Cutting planes from counting electrons and coupling spins: 7 electrons in 7 orbitals of Cl···Cl···SH with Cl1 2.45 Å from Cl2 and 2.48 Å from S

The reacting complex Cl···Cl···SH, with Cl1 2.45 Å from Cl2 and 2.48 Å from S, in a straight line. It lies in the xy plane. We keep 7 electrons in 7 localized ROHF/6-31G* orbitals of the doublet, and freeze the other 44. Filled in the mean field: 1 = σ(Cl1–Cl2), 2 = p(Cl2), 3 = pz(Cl2). Half filled: 4 = pz(S). Empty: 5 = σ*(Cl2–Cl1–S), 6 = outer p(Cl2), 7 = outer pz(Cl2). Outer orbitals lie beyond the valence shells.

H = Σ h_pq E_pq + ½ Σ (pq|rs)(E_pq E_rs − δ_qr E_ps), where E_pq = a_p†a_q + b_p†b_q, and a and b annihilate up and down electrons. Our bounds are for this finite model, defined by these rounded integrals, with h_pq = h_qp, (pq|rs) = (qp|rs) = (rs|pq) and all others zero. All energies are in millihartree.
h11 = −2564, h22 = −2700, h33 = −2700, h44 = −1246, h55 = −2043, h66 = −1575, h77 = −1576, h15 = −420, h26 = 432, h34 = −23, h37 = 432, h47 = 19
(11|11) = 434, (11|22) = 373, (11|33) = 373, (11|44) = 149, (11|55) = 373, (11|66) = 322, (11|77) = 322, (22|22) = 526, (22|33) = 467, (22|44) = 107, (22|55) = 304, (22|66) = 417, (22|77) = 380, (33|33) = 525, (33|44) = 107, (33|55) = 304, (33|66) = 380, (33|77) = 417, (44|44) = 481, (44|55) = 208, (44|66) = 107, (44|77) = 107, (55|55) = 369, (55|66) = 267, (55|77) = 267, (66|66) = 365, (66|77) = 329, (77|77) = 365
(12|12) = 19, (13|13) = 19, (15|15) = 123, (16|16) = 10, (17|17) = 10, (23|23) = 29, (25|25) = 12, (26|26) = 74, (27|27) = 9, (35|35) = 12, (36|36) = 9, (37|37) = 74, (45|45) = 5, (56|56) = 9, (57|57) = 9, (67|67) = 18
(11|15) = 25, (11|26) = −69, (11|34) = 4, (11|37) = −69, (11|47) = −3, (22|15) = 117, (22|26) = −111, (22|34) = 7, (22|37) = −97, (22|47) = −4, (33|15) = 117, (33|26) = −97, (33|34) = 8, (33|37) = −111, (33|47) = −4, (44|15) = −45, (44|26) = −2, (44|34) = −6, (44|37) = −2, (44|47) = 4, (55|15) = −26, (55|26) = −51, (55|34) = 2, (55|37) = −51, (55|47) = −1, (66|15) = 83, (66|26) = −70, (66|34) = 5, (66|37) = −66, (66|47) = −3, (77|15) = 83, (77|26) = −66, (77|34) = 6, (77|37) = −70, (77|47) = −3
(12|16) = −6, (12|25) = 15, (12|56) = −9, (13|17) = −6, (13|35) = 15, (13|45) = 1, (13|57) = −9, (14|45) = −1, (15|26) = −43, (15|34) = 3, (15|37) = −43, (15|47) = −2, (16|25) = −6, (16|56) = 7, (17|35) = −6, (17|57) = 7, (23|24) = 1, (23|27) = −7, (23|36) = −7, (23|67) = 18, (25|56) = −7, (26|34) = −2, (26|37) = 56, (26|47) = 1, (27|36) = 9, (27|67) = −2, (34|37) = −2, (35|57) = −7, (36|67) = −2, (37|47) = 2

How far can a lower bound on the energy E of the lowest doublet be raised by linear inequalities that can be derived by hand, with no new matrix conditions? The variational 2-RDM (two-electron reduced density matrix) lower bound, or bootstrap, is a semidefinite program. Its unknowns are the one- and two-body moments (expectation values), and it minimizes ⟨H⟩ under conditions that the true state meets. The moments that it finds, the minimizer, need not be those of any state. They can be taken real, and averaged over spin rotations and the changes of orbitals' signs that leave H unchanged. For an open shell, averaging over rotations makes the program smaller but the bound weaker. We start with the sum rules ⟨N⟩ = 7, ⟨E_pq N⟩ = 7⟨E_pq⟩ and ⟨S²⟩ = ¾, and with ⟨O†O⟩ ≥ 0 for every O that removes two electrons (the P condition), adds two (Q) or moves one (G). At each step we try several further conditions, and keep the cheapest that gains at least half as much as the best.

For orbital 1, say, α1 = a1†a1, β1 = b1†b1, α1′ = 1 − α1, n1 = E11, m1 = 2 − n1, q1 = n1 − 1, S1 is its spin, and z1, s1 and d1 project on zero, single and double occupation. A configuration lists the number of electrons in each orbital. The upper bound comes from a truncated configuration-interaction (CI) trial state, here multireference CISD (up to two electrons moved from 2221000 or 0221200), at −10289.149. Its main configurations, with their weights rounded down, are 2221000 94.9%, 0221200 3.7%, 2111011 0.26%, 1211101 0.21%, 1121110 0.21%, 2201002 0.16%. We build several such states with the help of full CI, which is affordable here, and pick one with a small error. Full CI also guides the search, by showing how much is left to gain. Numbers are computed in floating point unless they are called proved. Proved bounds are rounded outwards. Unproved energies and gains can be off by 1 in their last digit, as we round them so that they add up. Working uses the printed numbers, an expectation value given without working uses the unrounded moments, and a 0 may be a small number rounded.

Step 1. P, Q and G give −10292.344, which leaves a gap of 3.195. We show a few of the moments, rounded, in units of 10⁻⁴. We mostly pick ones that differ a lot from the trial state's, or that a test below depends on.
moment | meaning | trial state | minimizer
q4 | excess electrons in pz(S) | 0 | 24
z1 | σ(Cl1–Cl2) empty | 384 | 417
m1n5 | holes in σ(Cl1–Cl2) times electrons in σ*(Cl2–Cl1–S) | 1589 | 1734
m1q4 | holes in σ(Cl1–Cl2) times excess electrons in pz(S) | 0 | −193
S3·S4 | spin correlation of pz(Cl2) and pz(S) | 0 | −96
S4·S5 | spin correlation of pz(S) and σ*(Cl2–Cl1–S) | 2 | 165
E51² | a pair from σ(Cl1–Cl2) to σ*(Cl2–Cl1–S) | −3824 | −3965
Against the trial state, the minimizer changes the terms of H that move no electrons by +3.23. Among the others, it saves most on moving a pair from σ(Cl1–Cl2) to σ*(Cl2–Cl1–S) (−1.73), then two electrons from p(Cl2) and pz(Cl2) to outer p(Cl2) and outer pz(Cl2) (−1.18), then a pair from pz(Cl2) to outer pz(Cl2) (−1.16).

To find the numbered tests, we scan thousands of simple inequalities at the minimizer, and pick a few that it breaks, favouring short ones with a large estimated gain. For contrast, we sometimes add one that it meets.

(1) X = n5 − m1, the electrons in σ(Cl1–Cl2) and σ*(Cl2–Cl1–S) less 2, takes integer values, so X² ≥ X.
⟨X⟩ = ⟨n5 − m1⟩ = 931 − 885 = 46
⟨X²⟩ = ⟨m1 + n5 + 2 z1 + 2 d5 − 2 m1n5⟩ = 885 + 931 + 2(417) + 2(423) − 2(1734) = 28
⟨½X(X − 1)⟩ = ½(28) − ½(46) = −9, which is impossible. The trial state gives 5.4. Mixing in 9/14.4 ≈ 62% of the trial state would repair it, so alone it can close at most that much of the gap.

(2) An orbital that is empty or doubly occupied acts as a spin ½ (Anderson's pseudospin), which adding a pair flips. W = ¼[(n1 − 1)(n4 − 1) + (E14² + E41²)] is a product of the pseudospins of σ(Cl1–Cl2) and pz(S). It is ¼ or −¾ if neither is singly occupied, and otherwise 0. So W ≤ ¼(1 − s4).
⟨¼(1 − s4) − W⟩ = ⟨¼ − ¼ q4 − ¼ s4 + ¼ m1q4 − ½ E41²⟩ = 2500 − ¼(24) − ¼(9976) + ¼(−193) − ½(2) ≈ −49, which is impossible. The trial state gives 0.1.

(3) The spin of pz(S) can couple to σ*(Cl2–Cl1–S) only while that holds one electron, and S4·S5 is −¾ in a singlet and ¼ in a triplet. So S4·S5 ≤ ¼ s5.
⟨¼ s5 − S4·S5⟩ = ¼(86) − 165 = −143.5, which is impossible. The trial state gives 11.2.

A triangle inequality says that the probabilities of an occupation pattern on three spin orbitals and of its opposite have a nonnegative sum.
A condition's cost is its number of Lagrange multipliers: one for an equation or inequality, and r(r + 1)/2 for each spin block with r rows, which makes 3724 for P, Q and G. Its gain is the rise in the bound when we add it and solve again.
condition | cost | gain
(1) alone | 1 | 0.016
(2) alone | 1 | 0.657
(3) alone | 1 | 0.143
(1) for every choice of orbitals | 21 | 0.016
(2) for every choice of orbitals | 42 | 0.657
(3) for every choice of orbitals | 42 | 0.147
all triangle inequalities | 728 | 1.276
We keep (2) alone, and the gap falls to 2.538.

Step 2.
moment | meaning | trial state | minimizer
z1 | σ(Cl1–Cl2) empty | 384 | 420
m1q4 | holes in σ(Cl1–Cl2) times excess electrons in pz(S) | 0 | −107
S1·S4 | spin correlation of σ(Cl1–Cl2) and pz(S) | −3 | −108
S4·S5 | spin correlation of pz(S) and σ*(Cl2–Cl1–S) | 2 | 173
E73² | a pair from pz(Cl2) to outer pz(Cl2) | −817 | −936

(4) X = β1′ + α4 + β4 − 1 takes integer values, so X(X − 1) ≥ 0.
⟨½X(X − 1)⟩ = ⟨1 − β1′ − α4 − β4 + β1′α4 + β1′β4 + α4β4⟩ = 10000 − 433 − 4992 − 4992 + 153 + 226 + 1 = −37, which is impossible. The trial state gives 0.2.

(5) The spin of σ(Cl1–Cl2) can't pair fully with p(Cl2), pz(Cl2) and σ*(Cl2–Cl1–S) at once. They have spin j ≤ 3/2, and its product with a spin ½ is at least −(j + 1)/2. So S1·(S2 + S3 + S5) ≥ −(5/4) s1.
⟨(5/4) s1 + S1·S2 + S1·S3 + S1·S5⟩ = (5/4)(26) + (−15) + (−17) + (−25) = −24.5, which is impossible. The trial state gives 18.8. So alone it can close at most 24.5/43.3 ≈ 57% of the gap.

(6) While σ*(Cl2–Cl1–S) holds one electron, the other orbitals have spin 0 or 1, to make ½ in all. Then S5·S = ½(S² + S5² − (S − S5)²) is ¾ or −¼. So S5·S ≤ ¾ s5.
⟨S5·S⟩ = ⟨¾ s5 + S1·S5 + S2·S5 + S3·S5 + S4·S5 + S5·S6 + S5·S7⟩ = ¾(123) + (−25) + 12 + 12 + 173 + (−26) + (−26) ≈ 212
⟨¾ s5 − S5·S⟩ = ¾(123) − 212 ≈ −120, which is impossible. The trial state gives 37. So alone it can close at most 120/157 ≈ 76% of the gap.

condition | cost | gain
(4) alone | 1 | 0.341
(5) alone | 1 | 0.058
(6) alone | 1 | 0.129
(4), (5) and (6) | 3 | 0.480
(6) for every choice of orbitals | 7 | 0.129
(4) for every choice of orbitals | 42 | 0.355
(3) for every choice of orbitals | 42 | 0.189
all triangle inequalities | 728 | 0.620
We keep (4) alone, and the gap falls to 2.197.

Step 3.
moment | meaning | trial state | minimizer
n5 | electrons in σ*(Cl2–Cl1–S) | 831 | 915
S1·S4 | spin correlation of σ(Cl1–Cl2) and pz(S) | −3 | −103
S3·S4 | spin correlation of pz(Cl2) and pz(S) | 0 | −72
S4·S5 | spin correlation of pz(S) and σ*(Cl2–Cl1–S) | 2 | 210
E73² | a pair from pz(Cl2) to outer pz(Cl2) | −817 | −934

(7) Let T = S4 + S5, the spin of pz(S) and σ*(Cl2–Cl1–S), and R = S − T. They must couple to spin ½, so T·S = ½(S² + T² − R²) is 0 if T² = 0, and otherwise has these ranges: T² = ¾, −¼ to ¾; T² = 2, −½ to 1. So 3 + T² − 5 T·S ≥ 0.
⟨T²⟩ = ⟨¾ s4 + ¾ s5 + 2 S4·S5⟩ = ¾(9993) + ¾(102) + 2(210) ≈ 7991
⟨T·R⟩ = ⟨S1·S4 + S2·S4 + S3·S4 + S4·S6 + S4·S7 + S1·S5 + S2·S5 + S3·S5 + S5·S6 + S5·S7⟩ = −103 + (−5) + (−72) + 19 + (−59) + (−29) + 10 + 10 + (−22) + (−20) = −271
With T·S = T² + T·R, ⟨3 + T² − 5 T·S⟩ = ⟨3 − 4 T² − 5 T·R⟩ = 30000 − 4(7991) − 5(−271) = −609, which is impossible. The trial state gives 35.

(8) Let T = S1 + S3 + S4 + S7, the spin of σ(Cl1–Cl2), pz(Cl2), pz(S) and outer pz(Cl2), and X = s4 − s1 − s3 − s7. If just 4 is singly occupied, X = 1 and a spin is left over, so T² ≥ ¾. Otherwise X ≤ 0. So T² ≥ ¾X.
⟨T² − ¾X⟩ = ⟨(3/2) s1 + (3/2) s3 + (3/2) s7 + 2 S1·S3 + 2 S1·S4 + 2 S1·S7 + 2 S3·S4 + 2 S3·S7 + 2 S4·S7⟩ = (3/2)(51) + (3/2)(74) + (3/2)(48) + 2(−12) + 2(−103) + 2(5) + 2(−72) + 2(−34) + 2(−59) = −290.5, which is impossible. The trial state gives 154. So alone it can close at most 290.5/444.5 ≈ 65% of the gap.

(9) X = β4 + α5 − β5 takes integer values, so X(X − 1) ≥ 0.
⟨½X(X − 1)⟩ = ⟨β5 + β4α5 − β4β5 − α5β5⟩ = 458 + 153 − 293 − 407 = −89, which is impossible. The trial state gives 25.5. So alone it can close at most 89/114.5 ≈ 78% of the gap.

(10) Let F be the part of H on pz(Cl2) and pz(S), with the mean field of electrons outside (2 in orbital 1, 2 in orbital 2), which makes h33 = −1068, h44 = −734 and h34 = −2.
Diagonalizing it for each number of electrons and spin that can occur there, and rounding down to eighths, shows that F is at least: (0, 0) 0, (1, ½) −1068.125, (2, 0) −1696.125, (2, 1) −1695, (3, ½) −2131, (4, 0) −2170.
With X = n3 + n4 − 3 and T = S3 + S4, it follows that F ≥ L = −2080.125 − 237 X + 147 X² − 68 T². This is a subsystem constraint.
As plain numbers, the minimizer has ⟨F⟩ = −2123.72, ⟨X⟩ = −0.0129, ⟨X²⟩ = 0.0225 and ⟨T²⟩ = 0.7406, so ⟨F − L⟩ = −2123.72 + 2080.125 + 237(−0.0129) − 147(0.0225) + 68(0.7406) ≈ 0.4, so it holds. The trial state gives 1.31.

condition | cost | gain
(7) alone | 1 | 0.186
(8) alone | 1 | 0.010
(9) alone | 1 | 0.109
(7) for every choice of orbitals | 21 | 0.186
(9) for every choice of orbitals | 42 | 0.109
(3) for every choice of orbitals | 42 | 0.174
all triangle inequalities | 728 | 0.279
We keep (7) alone, and the gap falls to 2.011.

Step 4. The unit is now 10⁻⁵.
moment | meaning | trial state | minimizer
m3n7 | holes in pz(Cl2) times electrons in outer pz(Cl2) | 1177 | 1487
m3q4 | holes in pz(Cl2) times excess electrons in pz(S) | 5 | −205
S3·S4 | spin correlation of pz(Cl2) and pz(S) | 0 | −711
S5·S7 | spin correlation of σ*(Cl2–Cl1–S) and outer pz(Cl2) | −69 | −241
E73² | a pair from pz(Cl2) to outer pz(Cl2) | −8168 | −9280
Against the trial state, the minimizer changes the terms of H that move no electrons by +2.91. Among the others, it saves most on moving a pair from pz(Cl2) to outer pz(Cl2) (−0.82), then a pair from p(Cl2) to outer p(Cl2) (−0.77), then two electrons from σ(Cl1–Cl2) and p(Cl2) to σ*(Cl2–Cl1–S) and outer p(Cl2) (−0.72).

(11) W = ¼[(n3 − 1)(n4 − 1) − (E34² + E43²)] is a product of the pseudospins of pz(Cl2) and pz(S). It is ¼ or −¾ if neither is singly occupied, and otherwise 0. So W ≤ ¼(1 − s4).
⟨¼(1 − s4) − W⟩ = ⟨¼ − ¼ q4 − ¼ s4 + ¼ m3q4 + ½ E43²⟩ = 25000 − ¼(−11) − ¼(99932) + ¼(−205) + ½(−6) = −34.5, which is impossible. The trial state gives 1.4.

(12) The spin of outer pz(Cl2) can't pair fully with pz(Cl2) and σ*(Cl2–Cl1–S) at once. They have spin j ≤ 1. So S7·(S3 + S5) ≥ −s7.
⟨s7 + S3·S7 + S5·S7⟩ = 488 + (−347) + (−241) = −100, which is impossible. The trial state gives 93. So alone it can close at most 100/193 ≈ 52% of the gap.

(13) X = α2′ + α3′ − α6 − α7 takes integer values, so X(X − 1) ≥ 0.
⟨½X(X − 1)⟩ = ⟨α6 + α7 + α2′α3′ − α2′α6 − α2′α7 − α3′α6 − α3′α7 + α6α7⟩ = 488 + 489 + 52 − 487 − 79 − 86 − 487 + 52 = −58, which is impossible. The trial state gives 18.5. So alone it can close at most 58/76.5 ≈ 76% of the gap.

condition | cost | gain
(11) alone | 1 | 0.004
(12) alone | 1 | 0.010
(13) alone | 1 | 0.177
(11), (12) and (13) | 3 | 0.190
(11) for every choice of orbitals | 42 | 0.012
(3) for every choice of orbitals | 42 | 0.001
(12) for every choice of orbitals | 105 | 0.020
all triangle inequalities | 728 | 0.144
The last addition has cut the gain of (3) for every choice of orbitals from 0.174 to 0.001. We keep (13) alone, and the gap falls to 1.834.

Step 5. The unit is now 10⁻⁴.
moment | meaning | trial state | minimizer
m2n6 | holes in p(Cl2) times electrons in outer p(Cl2) | 118 | 146
m2q4 | holes in p(Cl2) times excess electrons in pz(S) | 0 | −19
S3·S4 | spin correlation of pz(Cl2) and pz(S) | 0 | −75
S4·S5 | spin correlation of pz(S) and σ*(Cl2–Cl1–S) | 2 | 35
E62E73 | electrons from p(Cl2) to outer p(Cl2) and from pz(Cl2) to outer pz(Cl2) | −1029 | −1106

(14) X = m2 − n6, or 2 less the electrons in p(Cl2) and outer p(Cl2), takes integer values, so X² ≥ X.
⟨X⟩ = ⟨m2 − n6⟩ = 122 − 97 = 25
⟨X²⟩ = ⟨m2 + n6 + 2 z2 + 2 d6 − 2 m2n6⟩ = 122 + 97 + 2(22) + 2(22) − 2(146) = 15
⟨½X(X − 1)⟩ = ½(15) − ½(25) = −5, which is impossible. The trial state gives 3.8. So alone it can close at most 5/8.8 ≈ 57% of the gap.

(15) W = ¼[(n2 − 1)(n4 − 1) − (E24² + E42²)] is a product of the pseudospins of p(Cl2) and pz(S). It is ¼ or −¾ if neither is singly occupied, and otherwise 0. So W ≤ ¼(1 − s4).
⟨¼(1 − s4) − W⟩ = ⟨¼ − ¼ q4 − ¼ s4 + ¼ m2q4 + ½ E42²⟩ = 2500 − ¼(−5) − ¼(9994) + ¼(−19) + ½(0) = −2, which is impossible. The trial state gives 0.

condition | cost | gain
(14) alone | 1 | 0.007
(15) alone | 1 | 0.005
(14) for every choice of orbitals | 21 | 0.011
(15) for every choice of orbitals | 42 | 0.012
(12) for every choice of orbitals | 105 | 0.015
all triangle inequalities | 728 | 0.055
We keep all triangle inequalities, and the gap falls to 1.779.

Erdahl's T1 condition is ⟨O†O + OO†⟩ ≥ 0 for any sum O of products of three annihilators. The three-body terms cancel. T2 is like T1, but for products of a creator followed by two annihilators. T2′ extends T2 by letting each of its two squares add its own single annihilators, on any of the same orbitals, to O.
These five additions cost 732, and close 44% of the gap. Leaving out each addition in turn would lose 0.001, 0.000, 0.044, 0.088 and 0.055. So (4) could now be dropped. For comparison, P, Q and G would leave 0.928 with all of T1 at a cost of 6958, or 0.294 with all of T2′ at a cost of 74781. On top of all of T2′, our inequalities would add next to nothing.

For the member of the multiplet with Sz = S, which S₊ annihilates, instead of the average over rotations, P, Q and G alone would cost 10675 and leave an energy gap of 1.805.

For the conditions that we kept, the Lagrange multipliers write H as a constant plus terms with nonnegative expectation values (a sum-of-squares certificate, too long to print). Rounding them and the trial state, checking in exact arithmetic and rounding the result outwards proves −10290.929 ≤ E ≤ −10289.149.
Evaluating the certificate in the trial state shows where the remaining gap is, rounded so as to add up: 0.227 in P, 0.150 in Q, 1.269 in G, 0.001 in (4), 0.012 in (7), 0.086 in (13) and 0.034 in all triangle inequalities. The other condition has under 0.001. Full CI gives −10289.380, so 0.231 of the gap is the trial state's own error.